Free energy of the four-state Potts model with couplings of both signs on the bilayer square lattice with two types of bond

The infinite bilayer square lattice has sites A and B in each cell (x,y). With a bare letter meaning cell 0, the bonds of type 1 are the translates of A–A(1,0), A–A(0,1) and A–B; those of type 2 are the translates of B–B(1,0) and B–B(0,1). Each site has one of the colours a, b, c, d, and δᵢⱼ is 1 for equal colours and 0 otherwise. The Boltzmann weight has a factor (1/3)^δᵢⱼ for each bond of type 1 and 4^δᵢⱼ for each bond of type 2. Z sums these weights on a box of N sites with free boundaries. Bound p = lim (ln Z)/N, which is −βf per site.

Bounds are rounded outwards (lower ones down, upper ones up). Gaps and percentages come from the printed numbers, unless stated otherwise.

Label sublattices by x + y mod 2, and give the states a, b, c, d independent probabilities (4/31, 25/62, 3/62, 13/31) on A₀; (13/90, 11/90, 11/18, 11/90) on A₁; (247/250, 1/250, 1/250, 1/250) on B₀; (289/292, 1/292, 1/292, 1/292) on B₁. By Gibbs–Bogoliubov, p is at least any state's entropy plus its mean log weight, here 0.5956 + 0.2180 ln(1/3) + 0.9779 ln 4, so p ≥ 1.7117.

Order the sites by y, then x, then letter, and write the weight as a product of one factor W per site, which depends on that site and on a few earlier ones, its shield. Summing over the last site turns its W into a number R(shield), and so on backwards, so each site multiplies Z by between min R and max R. Moving a positive factor from some sites in one W to their translates in another leaves p unchanged, and can make R more even. Each site is numbered 0, and its shield 1, 2, … is the first k of its list, but always includes those before the semicolon, with which it interacts.
A: A(−1,0), A(0,−1); B(−1,0), A(1,−1), B(0,−1), B(1,−1), A(2,−1)
B: A, B(−1,0), B(0,−1); B(1,−1), B(2,−1), A(1,−1), A(−1,0)
Shield states are listed up to permuting the colours.

With nothing moved, only the sites that interact with site 0 matter.
A: W = (1/3)^(δ₀₁ + δ₀₂), so R(aa) = 1/9 + 3 = 28/9, R(ab) = 2×1/3 + 2 = 8/3.
B: W = (1/3)^δ₀₁ · 4^(δ₀₂ + δ₀₃), so R(aaa) = 16/3 + 3 = 25/3, R(aab) = R(aba) = 4/3 + 4 + 2 = 22/3, R(abb) = 1/3 + 16 + 2 = 55/3, R(abc) = 1/3 + 2×4 + 1 = 28/3.
Hence 8/3 × 22/3 ≤ e^(2p) ≤ 28/9 × 55/3, and 1.486 ≤ p ≤ 2.022.

At k = 4, move factors from 1,2 of A to 0,4 of A; 1,3 of A to 1,0 of B; 1,2 of B to 0,3 of A and 2,3 of B to 0,4 of B.
A: W = (1/3)^(δ₀₁ + δ₀₂) · (10/9)^(δ₀₄ − δ₁₂) · (8/9)^δ₁₃ · (5/8)^δ₀₃, so R(aaaa) = 997/405, R(aaab) = 229/90, R(aaba) = 1781/720, R(aabb) = 101/40, R(aabc) = 41/16, R(abaa) = 50/243 + 8/27 + 2×8/9 = 554/243, R(abab) = 557/243, R(abac) = 191/81, R(abba) = 557/216, R(abbb) = 277/108, R(abbc) = 1/3 + 5/24 + 10/9 + 1 = 191/72, R(abca) = R(abcb) = 503/216, R(abcc) = 85/36, R(abcd) = 173/72.
B: W = (1/3)^δ₀₁ · 4^(δ₀₂ + δ₀₃) · (9/8)^δ₀₁ · (8/5)^δ₁₂ · (9/5)^(δ₀₄ − δ₂₃), so R(aaaa) = 184/15, R(aaab) = 392/45, R(aaba) = 348/25, R(aabb) = 428/25, R(aabc) = 332/25, R(abaa) = 87/10, R(abab) = 107/10, R(abac) = 3/2 + 4 + 9/5 + 1 = 83/10, R(abba) = 83/8, R(abbb) = 5/24 + 16 + 2×5/9 = 1247/72, R(abbc) = 767/72, R(abca) = 387/40, R(abcb) = R(abcc) = 503/40, R(abcd) = 407/40.
Hence 554/243 × 83/10 ≤ e^(2p) ≤ 191/72 × 1247/72, and 1.470 ≤ p ≤ 1.914.

At k = 5, move factors from 1,2 of A to 0,4 of A; 1,2 of B to 0,3 of A; 1,3 of B to 0,5 of A; 2,3 of B to 0,4 of B; 3,4 of B to 2,0 of B and 1,5 of A to 1,4 of B.
A: W = (1/3)^(δ₀₁ + δ₀₂) · (9/8)^(δ₀₄ − δ₁₂) · (2/3)^δ₀₃ · (3/4)^δ₀₅ · (12/13)^δ₁₅. The 51 sums run from R(abcaa) = 27/104 + 4/13 + 8/13 + 12/13 = 219/104 to R(abbcb) = 1/3 + 1/6 + 9/8 + 1 = 21/8.
B: W = (1/3)^δ₀₁ · 4^(δ₀₂ + δ₀₃) · (3/2)^δ₁₂ · (4/3)^δ₁₃ · (11/6)^(δ₀₄ − δ₂₃) · (5/4)^(δ₀₂ − δ₃₄) · (13/12)^δ₁₄. The 51 sums run from R(abaaa) = 1144/405 + 52/9 + 2×52/45 = 884/81 to R(abbba) = 8/55 + 16 + 2×24/55 = 936/55.
Hence 219/104 × 884/81 ≤ e^(2p) ≤ 21/8 × 936/55, and 1.567 ≤ p ≤ 1.900.

Next, arbitrary moved factors are optimized for each side separately, the lower one by a local search. The upper bound is then the Markov entropy decomposition, which replaces the entropy per site by that of a site given its shield. Gaps are relative to Δ = p − 1.3209, the gain over uniformly random states, which is 0.441 at the midpoint of the best bounds.
k | shield states | p ≥ | p ≤ | gap/Δ | time
2 | 7 | 1.486 | 2.022 | 122% | 0.08 s
3 | 10 | 1.486 | 1.937 | 102% | 0.09 s
4 | 30 | 1.506 | 1.890 | 87% | 0.1 s
5 | 102 | 1.651 | 1.823 | 39% | 0.2 s
6 | 374 | 1.669 | 1.816 | 33% | 0.3 s
7 | 1,430 | 1.678 | 1.813 | 31% | 1 s

Adding B(0,−1) for A and B(2,−1) for B at k = 5 divides the gap by 2.2, while adding A(2,−1) for A and A(−1,0) for B at k = 7 removes 8.2% of it. No lower bound in the table beats the product state's, so the result is 1.7117 ≤ p ≤ 1.813. The Bethe approximation, 1.7956, is not excluded by the bounds. At k = 6, the upper bound is 2.022 with nothing moved, no better with one-site factors, 1.827 with pairs, 1.817 with triples and 1.816 with four-site factors, as with all factors. Leaving one site that doesn't interact with site 0 out of a k = 6 shield raises the unrounded upper bound by these shares of Δ: for A, B(−1,0) 5.4%, A(1,−1) 11%, B(0,−1) 4.3%, B(1,−1) 0.60%; for B, B(1,−1) 14%, B(2,−1) 3.8%, A(1,−1) 0.58%.

The local distribution that attains the k = 7 upper bound has, uncertified, ⟨δᵢⱼ⟩ = 0.106 on type 1 and ⟨δᵢⱼ⟩ = 0.917 on type 2, against 0.145 and 0.978 in the product state.